A bound from hypervirial identities for a cubic potential in two dimensions

(a) A particle in two dimensions has H = −∇² + V with V = 9r³ − r²/4 − r/2 (ħ²/2m = 1). E₀ is its lowest energy with angular momentum ℓ = 3. Bound E₀ from below using only the relations between the moments of an eigenstate.
(b) As in (a), with V = 9r³ − 2r² − r/2.
(c) As in (a), with V = 9r³ − 9r² − r/2.

Bounds are rounded outwards (lower ones down, upper ones up). Gaps and percentages come from the rounded numbers as printed.

(a) Writing ψ = r³e^(3iθ)f(r) makes f a radial function in 8 dimensions, with ∇²f = f″ + 7f′/r and weight r⁷.

In an eigenstate the commutator of H with rⁿ⁺¹ d/dr averages to zero. Eliminating f′² by the equation of motion leaves E⟨rⁿ⟩ = ⟨rⁿV + rⁿ⁺¹V′/(2n + 2)⟩ − (n(n − 6)(n + 6)/(4(n + 1)))⟨rⁿ⁻²⟩. A combination of these reads E⟨w⟩ = ⟨wU⟩, and if its weight w(r) is positive then E ≥ inf U.

Here
  n = 1: E⟨r⟩ = ⟨63r⁴/4 − 3r³/8 − 5r²/8 + 35/(8r)⟩
The weight w = r gives wU = 63r⁴/4 − 3r³/8 − 5r²/8 + 35/(8r), and
  r²(U − 13) = 63r⁵/4 − 3r⁴/8 − 5r³/8 − 13r² + 35/8 = r(r − 3/4)²(63r²/4 + 93r/4 + 1625/64) + (1537/128)(r − 3/5)² + 651r/5120 + 167/3200 ≥ 0
so E₀ ≥ 13.

Upper bound. The mean energy of any trial state is at least E₀. The state f = e^(−a²r²/2) has ⟨rⁿ⁺²⟩/⟨rⁿ⟩ = (n + 8)/(2a²) and ⟨r⟩ = 35√π/(32a), and kinetic energy 4a². So ⟨H⟩ = 4a² + 2835√π/(64a³) − 1/a² − 35√π/(64a), which has a minimum near a = 1.95, and a = 2 gives E₀ ≤ 16 + 2835√π/512 − 1/4 − 35√π/128 < 25.08.

So 13.00 ≤ E₀ ≤ 25.08, a gap of 48% of the height above the bottom of the well (25.0). Numerically (uncertified) E₀ ≈ 24.992. On the same scale the lower bound misses it by 48%, and the upper by 0.35%.

(b) Here
  n = 1: E⟨r⟩ = ⟨63r⁴/4 − 3r³ − 5r²/8 + 35/(8r)⟩
The weight w = r gives wU = 63r⁴/4 − 3r³ − 5r²/8 + 35/(8r), and
  r²(U − 4505/384) = 63r⁵/4 − 3r⁴ − 5r³/8 − 4505r²/384 + 35/8 = (r − 3/4)²(63r³/4 + 165r²/8 + 560r/27 + 70/9) + 1231r³/1728 ≥ 0
so E₀ ≥ 4505/384 > 11.731.

Upper bound. The state f = e^(−a²r²/2) has ⟨rⁿ⁺²⟩/⟨rⁿ⟩ = (n + 8)/(2a²) and ⟨r⟩ = 35√π/(32a), and kinetic energy 4a². So ⟨H⟩ = 4a² + 2835√π/(64a³) − 8/a² − 35√π/(64a), which has a minimum near a = 1.91, and a = 15/8 gives E₀ ≤ 225/16 + 168√π/25 − 512/225 − 7√π/24 < 23.181.

So 11.731 ≤ E₀ ≤ 23.181, a gap of 49% of the height above the bottom of the well (23.2). Numerically (uncertified) E₀ ≈ 23.1039. On the same scale the lower bound misses it by 49%, and the upper by 0.33%.

(c) Here
  n = 0: E = ⟨45r³/2 − 18r² − 3r/4⟩
  n = 1: E⟨r⟩ = ⟨63r⁴/4 − 27r³/2 − 5r²/8 + 35/(8r)⟩
The weight w = r + 1/5 gives wU = 63r⁴/4 − 9r³ − 169r²/40 − 3r/20 + 35/(8r), and
  r(5r + 1)(U − 13/3) = 315r⁵/4 − 45r⁴ − 169r³/8 − 269r²/12 − 13r/3 + 175/8 = (r − 5/6)²(315r³/4 + 345r²/4 + 1087r/16 + 371/12) + r/64 + 175/432 ≥ 0
so E₀ ≥ 13/3 > 4.3.

Upper bound. The state f = e^(−a²r²/2) has ⟨rⁿ⁺²⟩/⟨rⁿ⟩ = (n + 8)/(2a²) and ⟨r⟩ = 35√π/(32a), and kinetic energy 4a². So ⟨H⟩ = 4a² + 2835√π/(64a³) − 36/a² − 35√π/(64a), which has a minimum near a = 1.69, and a = 7/4 gives E₀ ≤ 49/4 + 405√π/49 − 576/49 − 5√π/16 < 14.6.

So 4.3 ≤ E₀ ≤ 14.6, a gap of 64% of the height above the bottom of the well (16.1). Numerically (uncertified) E₀ ≈ 14.38. On the same scale the lower bound misses it by 63%, and the upper by 1.4%.